Diamagnetism and the Landau bound combined

(a) A particle in the plane has H = Π² + V, where Π = p − A and ħ = 2m = 1. The field curl A is B = r²/2 + 6, and V = 3r⁶. Enclose its lowest energy E₀ over all angular momenta.
(b) As in (a), with B = 2r² + 6.
(c) As in (a), with B = 3r² + 6.

Bounds are rounded outwards (lower ones down, upper ones up). Gaps and percentages come from the rounded numbers as printed.

(a) As [Π₁, Π₂] = iB, Π² − B is a square. By the diamagnetic inequality also Π² ≥ div W − W² for any radial field W, with div W = W′ + W/r. Mixing them in shares θ and 1 − θ gives H ≥ U = V + θB + (1 − θ)(div W − W²).

θ = 1 has U = 3r⁶ + r²/2 + 6, and so E₀ ≥ 6.

θ = 0 with W = r³ + 3r/2 has
  U = 3r⁶ + (−r⁶ − 3r⁴ + 7r²/4 + 3) = 2r⁶ − 3r⁴ + 7r²/4 + 3
  U − 3 = 2r⁶ − 3r⁴ + 7r²/4 = 2r²(r² − 3/4)² + 5r²/8 ≥ 0
so E₀ ≥ 3.

θ = 9/10 with W = 5r³/2 + 7r/2 has
  U = 3r⁶ + (9/10)(r²/2 + 6) + (1/10)(−25r⁶/4 − 35r⁴/2 − 9r²/4 + 7) = 19r⁶/8 − 7r⁴/4 + 9r²/40 + 61/10
  U − 181/30 = 19r⁶/8 − 7r⁴/4 + 9r²/40 + 1/15 = (19/8)r²(r² − 2/5)² + (3/20)(r² − 2/3)² + 9r²/200 ≥ 0
so E₀ ≥ 181/30 > 6.03.

Upper bound. Take A azimuthal, of size r³/8 + 3r. Radial states see the potential 193r⁶/64 + 3r⁴/4 + 9r². The state ψ = e^(−ar²/2) has ⟨rⁿ⁺²⟩/⟨rⁿ⟩ = (n + 2)/(2a), and kinetic energy a. So ⟨H⟩ = a + 579/(32a³) + 3/(2a²) + 9/a, which has a minimum near a = 3.71, and a = 7/2 gives E₀ ≤ 7/2 + 579/1372 + 6/49 + 18/7 = 9077/1372 < 6.62.

So 6.03 ≤ E₀ ≤ 6.62, a gap of 9.5% of ⟨Π²⟩ (6.24). Numerically (uncertified) E₀ ≈ 6.566. On the same scale the lower bounds 6.00, 3.00 and 6.03 miss it by 9.1%, 57% and 8.6%, and the upper by 0.87%.

(b) θ = 1 has U = 3r⁶ + 2r² + 6, and so E₀ ≥ 6.

θ = 0 with W = r³ + 3r/2 has
  U = 3r⁶ + (−r⁶ − 3r⁴ + 7r²/4 + 3) = 2r⁶ − 3r⁴ + 7r²/4 + 3
  U − 3 = 2r⁶ − 3r⁴ + 7r²/4 = 2r²(r² − 3/4)² + 5r²/8 ≥ 0
so E₀ ≥ 3.

θ = 9/10 with W = r³ + 5r has
  U = 3r⁶ + (9/10)(2r² + 6) + (1/10)(−r⁶ − 10r⁴ − 21r² + 10) = 29r⁶/10 − r⁴ − 3r²/10 + 32/5
  U − 170/27 = 29r⁶/10 − r⁴ − 3r²/10 + 14/135 = (r² − 1/3)²(29r²/10 + 14/15) ≥ 0
so E₀ ≥ 170/27 > 6.29.

Upper bound. Take A azimuthal, of size r³/2 + 3r. Radial states see the potential 13r⁶/4 + 3r⁴ + 9r². The state ψ = e^(−ar²/2) has ⟨rⁿ⁺²⟩/⟨rⁿ⟩ = (n + 2)/(2a), and kinetic energy a. So ⟨H⟩ = a + 39/(2a³) + 6/a² + 9/a, which has a minimum near a = 3.97, and a = 4 gives E₀ ≤ 4 + 39/128 + 3/8 + 9/4 = 887/128 < 6.93.

So 6.29 ≤ E₀ ≤ 6.93, a gap of 9.7% of ⟨Π²⟩ (6.63). Numerically (uncertified) E₀ ≈ 6.890. On the same scale the lower bounds 6.00, 3.00 and 6.29 miss it by 13%, 59% and 9.0%, and the upper by 0.60%.

(c) θ = 1 has U = 3r⁶ + 3r² + 6, and so E₀ ≥ 6.

θ = 0 with W = r³ + 3r/2 has
  U = 3r⁶ + (−r⁶ − 3r⁴ + 7r²/4 + 3) = 2r⁶ − 3r⁴ + 7r²/4 + 3
  U − 3 = 2r⁶ − 3r⁴ + 7r²/4 = 2r²(r² − 3/4)² + 5r²/8 ≥ 0
so E₀ ≥ 3.

θ = 9/10 with W = 2r³ + 11r/2 has
  U = 3r⁶ + (9/10)(3r² + 6) + (1/10)(−4r⁶ − 22r⁴ − 89r²/4 + 11) = 13r⁶/5 − 11r⁴/5 + 19r²/40 + 13/2
  U − 13/2 = 13r⁶/5 − 11r⁴/5 + 19r²/40 = (13/5)r²(r² − 11/26)² + r²/104 ≥ 0
so E₀ ≥ 13/2 = 6.5.

Upper bound. Take A azimuthal, of size 3r³/4 + 3r. Radial states see the potential 57r⁶/16 + 9r⁴/2 + 9r². The state ψ = e^(−ar²/2) has ⟨rⁿ⁺²⟩/⟨rⁿ⟩ = (n + 2)/(2a), and kinetic energy a. So ⟨H⟩ = a + 171/(8a³) + 9/a² + 9/a, which has a minimum near a = 4.14, and a = 4 gives E₀ ≤ 4 + 171/512 + 9/16 + 9/4 = 3659/512 < 7.15.

So 6.50 ≤ E₀ ≤ 7.15, a gap of 9.5% of ⟨Π²⟩ (6.87). Numerically (uncertified) E₀ ≈ 7.096. On the same scale the lower bounds 6.00, 3.00 and 6.50 miss it by 16%, 60% and 8.7%, and the upper by 0.79%.